A Delsarte–Yudin test of the 4-element subsets of 8 objects as a ground state of 1/(r² + 2) on S⁶

N = 70 classical particles lie on the unit sphere in ℝ⁷, and r is the chord between two. The energy E sums 1/(r² + 2) over all 2415 pairs, and E₀ is its minimum. The candidate is the vectors in ℝ⁸ with 4 entries 4 and 4 entries −4, normalized, in the hyperplane of zero sum.

Bounds are rounded outwards (lower ones down, upper ones up). Unlike other decimals, differences from a bound (also as percentages) use its printed value, and shares of the slack are rounded so that they add up.

Each has squared length 128. Moving j of the positive entries, in C(4, j) C(4, j) ways, lowers the dot product by 64j, so the inner product of the unit vectors is 1 − (1/2)j.

With t = x·y = 1 − r²/2, a pair has f(t) = 1/(4 − 2t). The zonal polynomials of S⁶ are P₁ = t, P₂ = (7t² − 1)/6, P₃ = (3t³ − t)/2, P₄ = (33t⁴ − 18t² + 1)/16, P₅ = (143t⁵ − 110t³ + 15t)/48, P₆ = (143t⁶ − 143t⁴ + 33t² − 1)/32, … Decimals are calculated from unrounded values, and then rounded.
t | partners n | f | P₂ | P₃ | P₄ | P₅
−1 | 1 | 1/6 | 1 | −1 | 1 | −1
−1/2 | 16 | 1/5 | 1/8 | 1/16 | −23/256 | 19/512
0 | 36 | 1/4 | −1/6 | 0 | 1/16 | 0
1/2 | 16 | 1/3 | 1/8 | −1/16 | −23/256 | −19/512
So E/N = ½ Σ n f = 177/20. The candidate's structure factors S_k = 1 + Σ n P_k are S₁ = 0, S₂ = 0, S₃ = 0, S₄ = 11/8, S₅ = 0, S₆ = 91/64, so it's a 3-design. Any configuration's S_k are sums of squares, and for h = Σ c_k P_k,
2E/N = 70c₀ − h(1) + Σ n (f − h) + Σ_(k≥1) c_k S_k.
A bound needs h ≤ f and c₁, c₂, … ≥ 0.

Interpolating f at its own −1, −1/2, −1/2, 0, 0, 1/2, 1/2 gives Newton coefficients 1/6, 1/15, 2/75, 1/75, 1/150, 1/225, 2/675, and h = 0.2597555 + (2707/19800) P₁ + (2231/36036) P₂ + (74/2925) P₃ + (208/22275) P₄ + (32/10725) P₅ + (64/96525) P₆. It proves E₀/N ≥ 8.84310, and misses the candidate by (c₄S₄ + c₆S₆)/2 ≈ 0.0069.

In an ideal 5-design, the 69 partners would have Σt = −1, Σt² = 9, Σt³ = −1, Σt⁴ = 7/3, Σt⁵ = −1. Gauss quadrature puts them at the roots of 15t³ + 9t² − 3t − 1, that is at −0.7482, −0.2335, 0.3817, with weights 5.16, 34.96, 28.88. Let h touch f nearby. The divided differences of f at −2/3, −2/3, −1/3, −1/3, 1/3, 1/3 are
order 0: 3/16, 3/16, 3/14, 3/14, 3/10, 3/10
order 1: 9/128, 9/112, 9/98, 9/70, 9/50
order 2: 27/896, 27/784, 27/490, 27/350
order 3: 81/6272, 81/3920, 81/2450
order 4: 243/31360, 243/19600
order 5: 729/156800
Newton's products expand as
t + 2/3 = 2/3 + P₁
(t + 2/3)² = 37/63 + (4/3) P₁ + (6/7) P₂
(t + 2/3)²(t + 1/3) = 73/189 + (11/9) P₁ + (10/7) P₂ + (2/3) P₃
(t + 2/3)²(t + 1/3)² = 172/567 + (10/9) P₁ + (394/231) P₂ + (4/3) P₃ + (16/33) P₄
(t + 2/3)²(t + 1/3)²(t − 1/3) = 14/243 + (278/891) P₁ + (74/99) P₂ + (362/351) P₃ + (80/99) P₄ + (48/143) P₅
So h = 8907/34300 + (14697/107800) P₁ + (5751/94325) P₂ + (54/2275) P₃ + (81/10780) P₄ + (2187/1401400) P₅. The slack f − h = (729/156800)(t + 2/3)²(t + 1/3)²(t − 1/3)²/(2 − t) is nonnegative on [−1, 1). Hence E₀/N ≥ (70c₀ − h(1))/2 = (70 × 8907/34300 − 24/49)/2, and
8.84387 ≤ E₀/N ≤ 8.85000.

These bounds differ by 0.00613, which is 5.5% of the 0.112 saved over random positions. Of the slack, 1.1% comes from t = −1, 0.1% from t = −1/2, 3.8% from t = 0, 10.6% from t = 1/2 and 84.4% from S₄. The candidate is not a ground state: numerical descent reaches a verified E/N ≤ 8.84428, which is below the candidate's E/N by 0.00572, or 93% of the gap. So 8.84387 ≤ E₀/N ≤ 8.84428.

Lower degrees give 8.56 (degree 1, contacts at −0.014), 8.760 (degree 2, contacts at −1, 0.118), 8.837 (degree 3, contacts at −0.411, 0.314) and 8.8431 (degree 4, contacts at −1, −0.307, 0.362).